Masses 1, 1, 1 and 5 with charges 1, 2, 2 and 3 in a 2D trap, at coupling 0.2

In the 2D continuum (ħ = 1), with no exchange symmetry imposed,
H = p₁²/2 + p₂²/2 + p₃²/2 + p₄²/10 + r₁²/2 + r₂² + r₃² + 3r₄²/2 + 0.4/r₁₂ + 0.4/r₁₃ + 0.6/r₁₄ + 0.8/r₂₃ + 1.2/r₂₄ + 1.2/r₃₄.
Bound the lowest energy E.

Final and intermediate bounds are rounded outwards (lower ones down, upper ones up), with their coefficients rounded in the safe direction. Gaps come from the printed bounds.

1. No repulsion. Dropping the positive repulsion leaves independent oscillators, so E ≥ (1 + √2 + √2 + √15/5) ≥ 4.603.

2. Tangents. By convexity in r², g/r ≥ 3g/(2d) − gr²/(2d³):
d = 1.6: 0.4/r₁₂ ≥ 0.375 − 0.098r₁₂²/2
d = 1.6: 0.4/r₁₃ ≥ 0.375 − 0.098r₁₃²/2
d = 1.4: 0.6/r₁₄ ≥ 0.6428 − 0.219r₁₄²/2
d = 1.5: 0.8/r₂₃ ≥ 0.8 − 0.238r₂₃²/2
d = 1.3: 1.2/r₂₄ ≥ 1.3846 − 0.547r₂₄²/2
d = 1.3: 1.2/r₃₄ ≥ 1.3846 − 0.547r₃₄²/2
The potential is then at least 4.962 + Σ Kᵢⱼrᵢ·rⱼ/2, with K = [0.585, 0.098, 0.098, 0.219; 0.098, 1.117, 0.238, 0.547; 0.098, 0.238, 1.117, 0.547; 0.219, 0.547, 0.547, 1.687].

3. A sum of squares. For symmetric B and the mass matrix M, Σ ‖(∇ⱼ + (Br)ⱼ)ψ‖²/(2mⱼ) ≥ 0 says that the kinetic energy plus r·BM⁻¹Br/2 is at least Σ Bᵢᵢ/mᵢ. B = [0.74, 0.05, 0.05, 0.15; 0.05, 1.03, 0.1, 0.32; 0.05, 0.1, 1.03, 0.32; 0.15, 0.32, 0.32, 2.68] leaves
K − BM⁻¹B = [0.0279, −0.0051, −0.0051, −0.0044; −0.0051, 0.02312, 0.00902, 0.00638; −0.0051, 0.00902, 0.02312, 0.00638; −0.0044, 0.00638, 0.00638, 0.02322],
which is diagonally dominant, hence nonnegative. Dropping it, E ≥ 4.962 + (0.74 + 1.03 + 1.03 + 2.68/5) = 8.298.

4. A Gaussian trial state. In exp(−r·Cr/20), ⟨pᵢ²⟩ = Cᵢᵢ/10, and each Cartesian component has the covariance 5C⁻¹. A component of rᵢⱼ has the variance σ² = 5(C⁻¹ᵢᵢ + C⁻¹ⱼⱼ − 2C⁻¹ᵢⱼ), and ⟨1/rᵢⱼ⟩ = √(π/2)/σ. Take C = [6, 1, 1, 2; 1, 9, 2, 4; 1, 2, 9, 4; 2, 4, 4, 22], whose leading minors are 6, 53, 448, 8428, with C⁻¹ = [1470, −98, −98, −98; −98, 1050, −154, −154; −98, −154, 1050, −154; −98, −154, −154, 448]/8428.
Kinetic energy: 0.05(6 + 9 + 9 + 22/5) = 1.42
Trap: 5(1470 + 2·1050 + 2·1050 + 3·448)/8428 ≤ 4.1612
Repulsion: √(842.8π)·(0.4/√2716 + 0.4/√2716 + 0.6/√2114 + 0.8/√2408 + 1.2/√1806 + 1.2/√1806) ≤ 5.2063
So E ≤ 1.42 + 4.1612 + 5.2063 ≤ 10.788.

Result: 8.298 ≤ E ≤ 10.788. The gap is 40.3% of the trial energy's rise above step 1, 6.185.

Second case. With no exchange symmetry imposed,
H = p₁²/2 + p₂²/2 + p₃²/2 + p₄²/10 + r₁²/2 + r₂² + r₃² + 3r₄²/2 + 1/r₁₂ + 1/r₁₃ + 1.5/r₁₄ + 2/r₂₃ + 3/r₂₄ + 3/r₃₄.

1. No repulsion. Dropping the positive repulsion leaves independent oscillators, so E ≥ (1 + √2 + √2 + √15/5) ≥ 4.60.

2. Tangents. By convexity in r², g/r ≥ 3g/(2d) − gr²/(2d³):
d = 2: 1/r₁₂ ≥ 0.75 − 0.125r₁₂²/2
d = 2: 1/r₁₃ ≥ 0.75 − 0.125r₁₃²/2
d = 1.7: 1.5/r₁₄ ≥ 1.323 − 0.306r₁₄²/2
d = 1.8: 2/r₂₃ ≥ 1.666 − 0.343r₂₃²/2
d = 1.6: 3/r₂₄ ≥ 2.812 − 0.733r₂₄²/2
d = 1.6: 3/r₃₄ ≥ 2.812 − 0.733r₃₄²/2
The potential is then at least 10.113 + Σ Kᵢⱼrᵢ·rⱼ/2, with K = [0.444, 0.125, 0.125, 0.306; 0.125, 0.799, 0.343, 0.733; 0.125, 0.343, 0.799, 0.733; 0.306, 0.733, 0.733, 1.228].

3. A sum of squares. B = [0.64, 0.06, 0.06, 0.24; 0.06, 0.84, 0.17, 0.53; 0.06, 0.17, 0.84, 0.53; 0.24, 0.53, 0.53, 1.72] leaves
K − BM⁻¹B = [0.01568, 0.00056, 0.00056, 0.00624; 0.00056, 0.00472, −0.00238, 0.00098; 0.00056, −0.00238, 0.00472, 0.00098; 0.00624, 0.00098, 0.00098, 0.01692],
which is diagonally dominant, hence nonnegative. Dropping it, E ≥ 10.113 + (0.64 + 0.84 + 0.84 + 1.72/5) ≥ 12.77.

4. A Gaussian trial state. Take C = [5, 1, 1, 3; 1, 7, 2, 5; 1, 2, 7, 5; 3, 5, 5, 17], whose leading minors are 5, 34, 215, 2300, with C⁻¹ = [515, −10, −10, −85; −10, 420, −40, −110; −10, −40, 420, −110; −85, −110, −110, 215]/2300.
Kinetic energy: 0.05(5 + 7 + 7 + 17/5) = 1.12
Trap: 5(515 + 2·420 + 2·420 + 3·215)/2300 ≤ 6.174
Repulsion: √(230π)·(1/√955 + 1/√955 + 1.5/√900 + 2/√920 + 3/√855 + 3/√855) ≤ 10.372
So E ≤ 1.12 + 6.174 + 10.372 ≤ 17.67.

Result: 12.77 ≤ E ≤ 17.67. The gap is 37.5% of the trial energy's rise above step 1, 13.07.

Third case. With no exchange symmetry imposed,
H = p₁²/2 + p₂²/2 + p₃²/2 + p₄²/10 + r₁²/2 + r₂² + r₃² + 3r₄²/2 + 2/r₁₂ + 2/r₁₃ + 3/r₁₄ + 4/r₂₃ + 6/r₂₄ + 6/r₃₄.

1. No repulsion. As in the last case.

2. Tangents. By convexity in r², g/r ≥ 3g/(2d) − gr²/(2d³):
d = 2.2: 2/r₁₂ ≥ 1.363 − 0.188r₁₂²/2
d = 2: 2/r₁₃ ≥ 1.5 − 0.25r₁₃²/2
d = 2: 3/r₁₄ ≥ 2.25 − 0.375r₁₄²/2
d = 2.1: 4/r₂₃ ≥ 2.857 − 0.432r₂₃²/2
d = 2.02: 6/r₂₄ ≥ 4.455 − 0.728r₂₄²/2
d = 2.02: 6/r₃₄ ≥ 4.455 − 0.728r₃₄²/2
The potential is then at least 16.88 + Σ Kᵢⱼrᵢ·rⱼ/2, with K = [0.187, 0.188, 0.25, 0.375; 0.188, 0.652, 0.432, 0.728; 0.25, 0.432, 0.59, 0.728; 0.375, 0.728, 0.728, 1.169].

3. A sum of squares. B = [0.32, 0.1, 0.19, 0.35; 0.1, 0.71, 0.26, 0.55; 0.19, 0.26, 0.64, 0.55; 0.35, 0.55, 0.55, 1.46] leaves
K − BM⁻¹B = [0.014, −0.0029, 0.0031, 0.0013; −0.0029, 0.0098, 0.0015, −0.0011; 0.0031, 0.0015, 0.0162, 0.0059; 0.0013, −0.0011, 0.0059, 0.01518],
which is diagonally dominant, hence nonnegative. Dropping it, E ≥ 16.88 + (0.32 + 0.71 + 0.64 + 1.46/5) ≥ 18.84.

4. A Gaussian trial state. Take C = [4, 2, 1, 3; 2, 6, 3, 6; 1, 3, 7, 6; 3, 6, 6, 14], whose leading minors are 4, 20, 110, 667, with C⁻¹ = [210, −46, 18, −33; −46, 207, −23, −69; 18, −23, 154, −60; −33, −69, −60, 110]/667.
Kinetic energy: 0.05(4 + 6 + 7 + 14/5) = 0.99
Trap: 5(210 + 2·207 + 2·154 + 3·110)/667 ≤ 9.461
Repulsion: √(66.7π)·(2/√509 + 2/√328 + 3/√386 + 4/√407 + 6/√455 + 6/√384) ≤ 16.467
So E ≤ 0.99 + 9.461 + 16.467 ≤ 26.92.

Result: 18.84 ≤ E ≤ 26.92. The gap is 36.2% of the trial energy's rise above step 1, 22.32.